Casimir bounds for a Heisenberg magnet on an infinite decorated chain of four sites per cell

Site i has spin sᵢ and spin vector Sᵢ (ħ = 1). H is the sum of h over all shifts of the site numbers by multiples of 4. Enclose the ground-state energy per cell, e₀, for
  (a) h = S₁·S₂ + S₂·S₃ + S₂·S₆ + S₂·S₇ + 2S₃·S₄ + S₃·S₅ + S₃·S₆, with spin 5/2 on sites 1, 2 and 4; 1/2 on site 3
  (b) h = 2S₁·S₂ + S₂·S₃ + S₂·S₆ + 4S₂·S₇ + 2S₃·S₄ + S₃·S₅ + S₃·S₆, with all spins 1
  (c) h = 2S₁·S₂ + S₂·S₃ + S₂·S₆ − S₂·S₇ − S₃·S₄ + 2S₃·S₅ + S₃·S₆, with spin 3/2 on sites 1 and 4; 1 on site 2; 2 on site 3

Bounds are rounded outwards (lower ones down, upper ones up). Percentages come from the rounded numbers as printed.

(a) Giving each term its own lowest eigenvalue, e₀ ≥ −28. Larger blocks can do better, and the addition of angular momenta solves some of them. Translates of a term count as the same term.

If the spins of two groups of sites add up to p ≥ q, the scalar product of their spin vectors is at least −q(p + 1). Allowing stars (a site with some of its neighbours), write h as the sum of the left sides in
  (1/2)S₁·S₂ ≥ −(1/2)·(5/2)·(7/2) = −35/8
  S₃·S₄ ≥ −(1/2)·(7/2) = −7/4
  (1/2)S₆·(S₂ + S₃ + S₅ + S₇ + S₁₀ + S₁₁) ≥ −(1/2)·(5/2)·10 = −25/2
  (1/2)S₃·(S₄ + S₅) ≥ −(1/2)·(1/2)·6 = −3/2
  (1/2)S₇·(S₂ + S₆ + S₈ + S₉ + S₁₀) ≥ −(1/2)·(1/2)·(27/2) = −27/8
The shared terms add up: 1/2 + 1/2 = 1 for S₁·S₂, S₃·S₆, S₂·S₃, S₂·S₇, S₃·S₅; 1 + 1/2 + 1/2 = 2 for S₃·S₄; (1/2)·2 = 1 for S₂·S₆. So e₀ ≥ −47/2 = −23.5.

Over all pairs of a group with total spin S, Σ Sᵢ·Sⱼ = [S(S+1) − Σ sᵢ(sᵢ+1)]/2. Allowing fully connected groups, write h as the sum of the left sides in
  2S₃·S₄ ≥ −2·(1/2)·(7/2) = −7/2
  S₂·S₆ + S₂·S₇ + S₆·S₇ ≥ (3/4 − 2·(35/4) − 3/4)/2 = −35/4
  S₃·S₅ + S₃·S₆ + S₅·S₆ ≥ (3/4 − 3/4 − 2·(35/4))/2 = −35/4
So e₀ ≥ −21. Allowing bipartite blocks (two groups with every bond between them) gains nothing.

For an upper bound, take the state, repeated every eight sites, with
  S₄ and S₃ coupled to spin 2 up, with scalar product −7/4 and ⟨S₃ᶻ⟩ = −1/3, ⟨S₄ᶻ⟩ = 7/3
  S₈ and S₇ coupled to spin 2 up, with scalar product −7/4 and ⟨S₇ᶻ⟩ = −1/3, ⟨S₈ᶻ⟩ = 7/3
  S₁ᶻ = S₆ᶻ = 5/2, S₂ᶻ = S₅ᶻ = −5/2
The moments follow from a rule: if spins p and q are coupled to total spin S with Sᶻ = S, the first has the mean z component [S(S+1) + p(p+1) − q(q+1)]/(2S + 2). A bond between separate factors of the state gives ⟨Sᵢᶻ⟩⟨Sⱼᶻ⟩. Two cells give e₀ ≤ [(5/2)·(−5/2) + (−5/2)·(−1/3) + (−5/2)·(5/2) + (−5/2)·(−1/3) + 2·(−7/4) + (−1/3)·(−5/2) + (−1/3)·(5/2) + (−5/2)·(5/2) + (5/2)·(−1/3) + (5/2)·(−5/2) + (5/2)·(−1/3) + 2·(−7/4) + (−1/3)·(5/2) + (−1/3)·(−5/2)]/2 = −16.

Hence −21 ≤ e₀ ≤ −16, a gap of 31% of the trial energy's depth below the spectrum's mean (at 0).

(b) Term by term, e₀ ≥ −24.

Allowing stars, write h as the sum of the left sides in
  (3/2)S₂·(S₁ + S₇) ≥ −(3/2)·1·3 = −9/2
  (1/2)S₆·(S₂ + S₃ + S₅ + S₇ + S₁₀ + S₁₁) ≥ −(1/2)·1·7 = −7/2
  S₇·(S₂ + S₈) ≥ −1·3 = −3
  (1/2)S₇·(S₂ + S₈ + S₉) ≥ −(1/2)·1·4 = −2
  (1/2)S₇·(S₂ + S₆ + S₈ + S₉ + S₁₀) ≥ −(1/2)·1·6 = −3
Here 3/2 + 1/2 = 2 for S₁·S₂; 3/2 + 1/2 + 1 + 1/2 + 1/2 = 4 for S₂·S₇; (1/2)·2 = 1 for S₂·S₆; 1/2 + 1/2 = 1 for S₃·S₆, S₂·S₃, S₃·S₅; 1 + 1/2 + 1/2 = 2 for S₃·S₄. So e₀ ≥ −16.

Allowing fully connected groups, write h as the sum of the left sides in
  S₂·(S₁ + S₇) ≥ −3
  2S₇·(S₂ + S₈) ≥ −2·1·3 = −6
  S₂·S₆ + S₂·S₇ + S₆·S₇ ≥ (0 − 3·2)/2 = −3
  S₃·S₅ + S₃·S₆ + S₅·S₆ ≥ −3
Here 1 + 1 = 2 for S₁·S₂; 1 + 2 + 1 = 4 for S₂·S₇. So e₀ ≥ −15. Allowing bipartite blocks gains nothing.

For an upper bound, take the state, repeated every four sites, with
  S₂ + S₈ (spin 2) and S₁ + S₇ (spin 2) coupled to spin 0, with scalar product −6
In a group of sites at its largest spin p, Sᵢ acts as sᵢ/p times the group's spin, and an inner bond gives sᵢsⱼ. This gives ⟨h⟩ = 2·(−3/2) + 4·(−3/2) + 2·(−3/2) = −12.

Hence −15 ≤ e₀ ≤ −12, a gap of 25% of the trial energy's depth below the spectrum's mean (at 0).

(c) Term by term, e₀ ≥ −27.

Allowing stars, write h as the sum of the left sides in
  −S₂·S₇ ≥ −2
  −S₃·S₄ ≥ −3
  (3/2)S₅·(S₃ + S₆) ≥ −(3/2)·(3/2)·4 = −9
  (1/2)S₆·(S₂ + S₃ + S₅ + S₇ + S₁₀) ≥ −(1/2)·1·(17/2) = −17/4
  (1/2)S₃·(S₂ + S₅ + S₆) ≥ −(1/2)·2·(9/2) = −9/2
Here 3/2 + 1/2 = 2 for S₃·S₅, S₁·S₂; (1/2)·2 = 1 for S₂·S₆; 1/2 + 1/2 = 1 for S₃·S₆, S₂·S₃. So e₀ ≥ −91/4 = −22.75.

Allowing fully connected groups, write h as the sum of the left sides in
  −S₂·S₇ ≥ −2
  −S₃·S₄ ≥ −3
  (1/2)S₅·(S₃ + S₆) ≥ −(1/2)·(3/2)·4 = −3
  (1/2)S₆·(S₂ + S₅ + S₇ + S₁₀) ≥ −(1/2)·1·(13/2) = −13/4
  (1/2)S₃·(S₂ + S₅) ≥ −(1/2)·2·(7/2) = −7/2
  S₃·S₅ + S₃·S₆ + S₅·S₆ ≥ (3/4 − 6 − 15/4 − 2)/2 = −11/2
Here 1/2 + 1/2 + 1 = 2 for S₃·S₅, S₁·S₂; (1/2)·2 = 1 for S₂·S₆; 1/2 + 1/2 = 1 for S₂·S₃. So e₀ ≥ −81/4 = −20.25. Allowing bipartite blocks gains nothing.

For an upper bound, take the state, repeated every eight sites, with
  S₃ + S₄ + S₆ (spin 9/2) and S₅ coupled to spin 3 up, with scalar product −33/4 and ⟨S₃ᶻ⟩ = 11/6, ⟨S₄ᶻ⟩ = 11/8, ⟨S₅ᶻ⟩ = −9/8, ⟨S₆ᶻ⟩ = 11/12
  S₇ + S₈ + S₁₀ (spin 9/2) and S₉ coupled to spin 3 down, with scalar product −33/4 and ⟨S₇ᶻ⟩ = −11/6, ⟨S₈ᶻ⟩ = −11/8, ⟨S₉ᶻ⟩ = 9/8, ⟨S₁₀ᶻ⟩ = −11/12
Two cells give e₀ ≤ [2·(−11/6) + (−11/12)·(11/6) + (−11/12)·(11/12) − (−11/12)·(−11/6) − 3 + 2·(−11/3) + 2 + 2·(−11/6) + (11/12)·(−11/6) + (11/12)·(−11/12) − (11/12)·(11/6) − 3 + 2·(−11/3) + 2]/2 = −2333/144 ≤ −16.2013.

Hence −20.25 ≤ e₀ ≤ −16.2013, a gap of 25% of the trial energy's depth below the spectrum's mean (at 0).